Ground-state bootstrap of a ring of quartic oscillators with one diagonal

On the whole of ℝ⁴, with ħ = 1, H = 0.5p_x² + 0.5p_y² + 0.5p_z² + 0.125p_w² + V and
  V = 0.5(x² + y² + z² + w²) + 0.1(x⁴ + y⁴ + z⁴ + w⁴) + (xw + xy + xz + yz + zw).
Bound the ground energy E₀ on both sides.

Bounds, including derived ones, are rounded outwards (lower ones down, upper ones up). Widths and growth factors come from the printed numbers, and keep two significant digits.

Expanded, V = 0.1x⁴ + 0.1y⁴ + 0.1z⁴ + 0.1w⁴ + 0.5x² + xy + xz + xw + 0.5y² + yz + 0.5z² + zw + 0.5w². The ground state is invariant under (x, y, z, w) → (−x, −y, −z, −w) and (x, z) → (z, x). The partial derivatives of V are
  V_x = 0.4x³ + x + y + z + w
  V_y = 0.4y³ + x + y + z
  V_z = 0.4z³ + x + y + z + w
  V_w = 0.4w³ + x + z + w
Stationarity, ⟨[H, O]⟩ = 0, gives
  O = xp_x: ⟨p_x²⟩ = 0.4⟨x⁴⟩ + ⟨x²⟩ + ⟨xy⟩ + ⟨xz⟩ + ⟨xw⟩
  O = yp_y: ⟨p_y²⟩ = 0.4⟨y⁴⟩ + ⟨xy⟩ + ⟨y²⟩ + ⟨yz⟩
  O = wp_w: ⟨p_w²⟩ = 1.6⟨w⁴⟩ + 4⟨xw⟩ + 4⟨zw⟩ + 4⟨w²⟩
  O = xp_y − yp_x: −0.4⟨x³y⟩ + 0.4⟨xy³⟩ + ⟨x²⟩ + ⟨xz⟩ − ⟨y²⟩ − ⟨yz⟩ − ⟨yw⟩ = 0
  O = 0.25xp_w − wp_x: −0.4⟨x³w⟩ + 0.1⟨xw³⟩ + 0.25⟨x²⟩ + 0.25⟨xz⟩ − 0.75⟨xw⟩ − ⟨yw⟩ − ⟨zw⟩ − ⟨w²⟩ = 0
  O = yp_z − zp_y: −0.4⟨y³z⟩ + 0.4⟨yz³⟩ + ⟨xy⟩ − ⟨xz⟩ + ⟨y²⟩ + ⟨yw⟩ − ⟨z²⟩ = 0
So E₀ = ⟨ε⟩, with ε = 0.3x⁴ + 0.3y⁴ + 0.3z⁴ + 0.3w⁴ + x² + 2xy + 2xz + 2xw + y² + 2yz + z² + 2zw + w².

Every state has ⟨O†O⟩ ≥ 0, and the ground state also has ⟨O†[H, O]⟩ ≥ 0, as O cannot lower its energy. For O = ∂_x + W, with a polynomial W, these are ⟨P⟩ ≥ 0 and ⟨N⟩ ≥ 0, where
  P = xV_x + W² − W_x, N = ½V_xx − 2WV_x + 0.5W_x² + 0.5W_y² + 0.5W_z² + 0.125W_w², and likewise in the other variables, with their own ⟨p²⟩ from above as the first term of P.

From below:
  O = ∂_x + x + 0.4y + 0.3z + 0.6w: P₁ = 0.4x⁴ + 2x² + 1.8xy + 1.6xz + 2.2xw + 0.16y² + 0.24yz + 0.48yw + 0.09z² + 0.36zw + 0.36w² − 1
  O = ∂_y + 0.4x + 1.1y + 0.4z − 0.3w: P₂ = 0.4y⁴ + 0.16x² + 1.88xy + 0.32xz − 0.24xw + 2.21y² + 1.88yz − 0.66yw + 0.16z² − 0.24zw + 0.09w² − 1.1
  O = ∂_z + 0.3x + 0.4y + z + 0.6w: P₃ = 0.4z⁴ + 0.09x² + 0.24xy + 1.6xz + 0.36xw + 0.16y² + 1.8yz + 0.48yw + 2z² + 2.2zw + 0.36w² − 1
  O = ∂_w + 0.6x − 0.3y + 0.6z + 1.5w: P₄ = 1.6w⁴ + 0.36x² − 0.36xy + 0.72xz + 5.8xw + 0.09y² − 0.36yz − 0.9yw + 0.36z² + 5.8zw + 6.25w² − 1.5
  ε − 0.5P₁ − 0.5P₂ − 0.5P₃ − 0.125P₄ = 0.1x⁴ + 0.1y⁴ + 0.1z⁴ + 0.1w⁴ − 0.17x² + 0.085xy + 0.15xz + 0.115xw − 0.27625y² + 0.085yz − 0.0375yw − 0.17z² + 0.115zw − 0.18625w² + 1.7375
This is 0.93 plus a sum of squares, whose exact Gram blocks have sizes 10 and 2.
Hence E₀ ≥ 0.93.

Give weight 1 to x, y, z and w and weight 2 to each momentum. Both conditions, for all O up to a total weight, and stationarity, for products of two such O, form a semidefinite program in the moments. Its least and greatest ⟨H⟩ bound E₀, and its duals are checked exactly. The width between the bounds is relative to the zero-point energy, E₀ − min V ≈ 2.33.

constraints | free moments | lower | upper | width | seconds
⟨V⟩ with position moments only | 29 | −0.7529 | none | — | 0.05
weight 2, without ⟨O†[H, O]⟩ ≥ 0 | 26 | 1.02 | none | — | 0.07
weight 2 (19 operators) | 26 | 1.02 | 1.94 | 0.39 | 0.1
weight 3 (55 operators) | 88 | 1.5685 | 1.648 | 0.034 | 0.9
weight 4 (140 operators) | 228 | 1.57634 | 1.5823 | 0.0026 | 22

Trial states give E₀ ≤ 1.87 (Hartree product) and E₀ ≤ 1.57650 (15 oscillator states a variable). The bootstrap's upper bound passes the first at weight 3.

With constraints left out at weight 3, each bound's distance from the opposite end of the best interval, [1.57634, 1.57650], grows by the factor in brackets:

restriction | lower | upper
momenta appear in no product | 1.561 (×1.9) | 1.82 (×3.4)
no O above weight 2 mixes three variables | 1.5682 (×1.0) | 1.648 (×1.0)
⟨O†O⟩ only without momenta | 0.62 (×120) | 1.82 (×3.4)
⟨O†[H, O]⟩ ≥ 0 only to weight 2, stationarity kept | 1.02 (×70) | 1.94 (×5.1)
no O of weight 3 acts on y | 1.47 (×13) | 1.662 (×1.2)

The same constraints bound other means. The further columns are uncertified.

mean of | certified at weight 3 | a loose optimum at weight 2, without ⟨O†[H, O]⟩ ≥ 0 | Hartree product state
x² | [0.60, 0.80] | 1.291 | 0.74
y² | [0.62, 0.92] | 1.60 | 0.91
w² | [0.43, 0.83] | 1.41 | 0.86
xy | [−0.50, −0.24] | −1.03 | −0.46
zw | [−0.51, −0.22] | −1.00 | −0.50
yw | [0.23, 0.60] | 1.20 | 0.62
x⁴ | [1.06, 1.54] | 1.668 | 1.30
p_x² | [0.583, 0.640] | 0.53 | 0.68

The loose optimum has ⟨x⁴⟩/⟨x²⟩² = 1.00, as if |x| took a single value, while the true ratio is in [1.6, 4.3]. O = −0.21x + 0.25y − 0.21z + w + 0.01x³ − 0.03x²y − 0.03yz² + 0.01z³ has zero mean, ⟨O[H, O]⟩ ≤ 0.1834 and ⟨O²⟩ ≥ 0.7967, so E₁ − E₀ ≤ 0.231 (diagonalization gives 0.151). The harmonic approximation min V + ½Σω, with min V ≈ −0.753 and ω ≈ 0.69, 1.14, 1.37, 2.15, gives 1.922, which is provably too high.